Critical couplings of the tail 1/r⁵ + 1/r⁶ outside a hard core in two dimensions, from Birman–Schwinger traces

In the continuum in two dimensions, H = −∇² − g v(r) (ħ = 1, mass ½), with v(r) = 1/r⁵ + 1/r⁶ outside a hard core at r = 1, where the wavefunction vanishes. Bound states with |m| = 1 appear at couplings g₁ < g₂ < …. Bound the first two from the sums Tₙ = Σⱼ gⱼ⁻ⁿ, then repeat for |m| = 2 and for |m| = 3.

Bounds are rounded outwards (lower ones down, upper ones up). Percentages come from the printed numbers.

At zero energy the decaying radial function is f/r, with f″ − f′/r = −g v f and f(∞) = 1. It fits the core when the Jost function D(g) = f(1) vanishes. In f = Σ(−g)ⁿfₙ, with f₀ = 1, the step from v fₙ to fₙ₊₁ turns r^(−p) into r^(2−p)/((p − 2)p). With D = Σ(−g)ⁿdₙ:

v f₀ = 1/r⁵ + 1/r⁶
f₁ = 1/(15r³) + 1/(24r⁴)
d₁ = 1/15 + 1/24 = 13/120 ≈ 0.1083333
v f₁ = 1/(15r⁸) + 13/(120r⁹) + 1/(24r¹⁰)
f₂ = 1/(720r⁶) + 13/(7560r⁷) + 1/(1920r⁸)
d₂ = 1/720 + 13/7560 + 1/1920 = 439/120960 ≈ 0.003629299
v f₂ = 1/(720r¹¹) + 47/(15120r¹²) + 271/(120960r¹³) + 1/(1920r¹⁴)
f₃ = 1/(71280r⁹) + 47/(1814400r¹⁰) + 271/(17297280r¹¹) + 1/(322560r¹²)
d₃ = 1/71280 + 47/1814400 + 271/17297280 + 1/322560 = 121843/2075673600 ≈ 0.00005870046
d₄ ≈ 5.582394×10⁻⁷, d₅ ≈ 3.492920×10⁻⁹, d₆ ≈ 1.546728×10⁻¹¹

Decimals are shown rounded, and later steps use unrounded values. D is the determinant Π(1 − g/gⱼ) of a positive kernel, so T₁ = d₁, T₂ = d₁T₁ − 2d₂, and so on by Newton's identities:

T₂ = 169/14400 − 439/60480 = 677/151200 ≈ 0.004477513
T₃ = 8801/18144000 − 5707/14515200 + 121843/691891200 = 7243/27027000 ≈ 0.0002679913
T₄ ≈ 0.000029032387 − 0.000016250234 + 6.359217×10⁻⁶ − 2.232958×10⁻⁶ ≈ 0.00001690841
T₅ ≈ 1.078945×10⁻⁶, T₆ ≈ 6.903731×10⁻⁸

Positivity means Tₙ^(−1/n) < g₁ < Tₙ₋₁/Tₙ. By Bonferroni's inequalities, the first zero of D cut off at order n is a lower bound for odd n and an upper one for even n. A validated node count gives 15.613838 < g₁ < 15.613839, and brackets give each printed bound's relative error, from the middle of that interval.

n | Tₙ^(−1/n) | Tₙ₋₁/Tₙ | zero at order n
1 | 9.2 (41%) | none | 9.2 (41%)
2 | 14.94 (4.3%) | 24.2 (55%) | none
3 | 15.51 (0.67%) | 16.8 (7.6%) | 14.83 (5.0%)
4 | 15.594 (0.13%) | 15.85 (1.5%) | 15.72 (0.68%)
5 | 15.6099 (0.025%) | 15.672 (0.37%) | 15.6068 (0.045%)
6 | 15.61298 (0.0055%) | 15.629 (0.097%) | 15.61421 (0.0024%)

Four traces also define a 2×2 Ritz problem, (T₁ − gT₂)(T₃ − gT₄) = (T₂ − gT₃)², or g² − 162.4892g + 2310.576 = 0. Its roots G₁ ≈ 15.74568 and G₂ ≈ 146.74 give g₁ ≤ 15.75, 1.7 times closer than T₃/T₄, and g₂ ≤ 146.8. Taking G₂⁻⁴ ≈ 2.157×10⁻⁹ out of T₄ raises that trace's bound from 15.59460 to g₁ ≥ 15.59509, which removes 2.5% of its error. Taking G₁⁻² ≈ 0.0040335 out of T₂ gives g₂ ≥ 47.4, which is 20% below the node count's g₂ ≈ 59.571.

For |m| = 2, the divisor is (p − 2)(p + 2):
v f₀ = 1/r⁵ + 1/r⁶
f₁ = 1/(21r³) + 1/(32r⁴)
d₁ = 1/21 + 1/32 = 53/672 ≈ 0.07886905
v f₁ = 1/(21r⁸) + 53/(672r⁹) + 1/(32r¹⁰)
f₂ = 1/(1260r⁶) + 53/(51744r⁷) + 1/(3072r⁸)
d₂ = 1/1260 + 53/51744 + 1/3072 = 53237/24837120 ≈ 0.002143445
d₃ ≈ 0.00002964450, d₄ ≈ 2.487220×10⁻⁷
T₂ = 2809/451584 − 53237/12418560 = 16007/8279040 ≈ 0.001933437
T₃ = 848371/5563514880 − 2821561/16690544640 + 2122618739/23867478835200 ≈ 0.00007237036
T₄ ≈ 5.7077816×10⁻⁶ − 4.1442152×10⁻⁶ + 2.3380338×10⁻⁶ − 9.948881×10⁻⁷ ≈ 2.906712×10⁻⁶
Then g² − 233.5478g + 5149.634 = 0, so 24.219 ≤ g₁ ≤ 24.66 and, from T₂, 58.9 ≤ g₂ ≤ 209.

For |m| = 3, the divisor is (p − 2)(p + 4):
v f₀ = 1/r⁵ + 1/r⁶
f₁ = 1/(27r³) + 1/(40r⁴)
d₁ = 1/27 + 1/40 = 67/1080 ≈ 0.06203704
v f₁ = 1/(27r⁸) + 67/(1080r⁹) + 1/(40r¹⁰)
f₂ = 1/(1944r⁶) + 67/(98280r⁷) + 1/(4480r⁸)
d₂ = 1/1944 + 67/98280 + 1/4480 = 20087/14152320 ≈ 0.001419343
d₃ ≈ 0.00001715885, d₄ ≈ 1.288953×10⁻⁷
T₂ = 4489/1166400 − 20087/7076160 = 53597/53071200 ≈ 0.001009907
T₃ = 3590999/57316896000 − 1345829/15284505600 + 49043473/952734182400 ≈ 0.00002607637
T₄ ≈ 1.6177007×10⁻⁶ − 1.4334053×10⁻⁶ + 1.0644843×10⁻⁶ − 5.155813×10⁻⁷ ≈ 7.331984×10⁻⁷
Then g² − 316.6170g + 9883.156 = 0, so 34.17 ≤ g₁ ≤ 35.11 and, from T₂, 70.9 ≤ g₂ ≤ 282.

In these two cases node counts give g₁ ≈ 24.282 and 34.326, and g₂ ≈ 76.965 and 95.737, so g₂/g₁ goes from 3.82 to 3.17 and 2.79. Bargmann's 1/T₁ now falls short of g₁ by 48% and 53%, and T₂^(−1/2) by 6.3% and 8.3%. Since 35.11 < 47.4, the first |m| = 3 level binds before the second |m| = 1 level.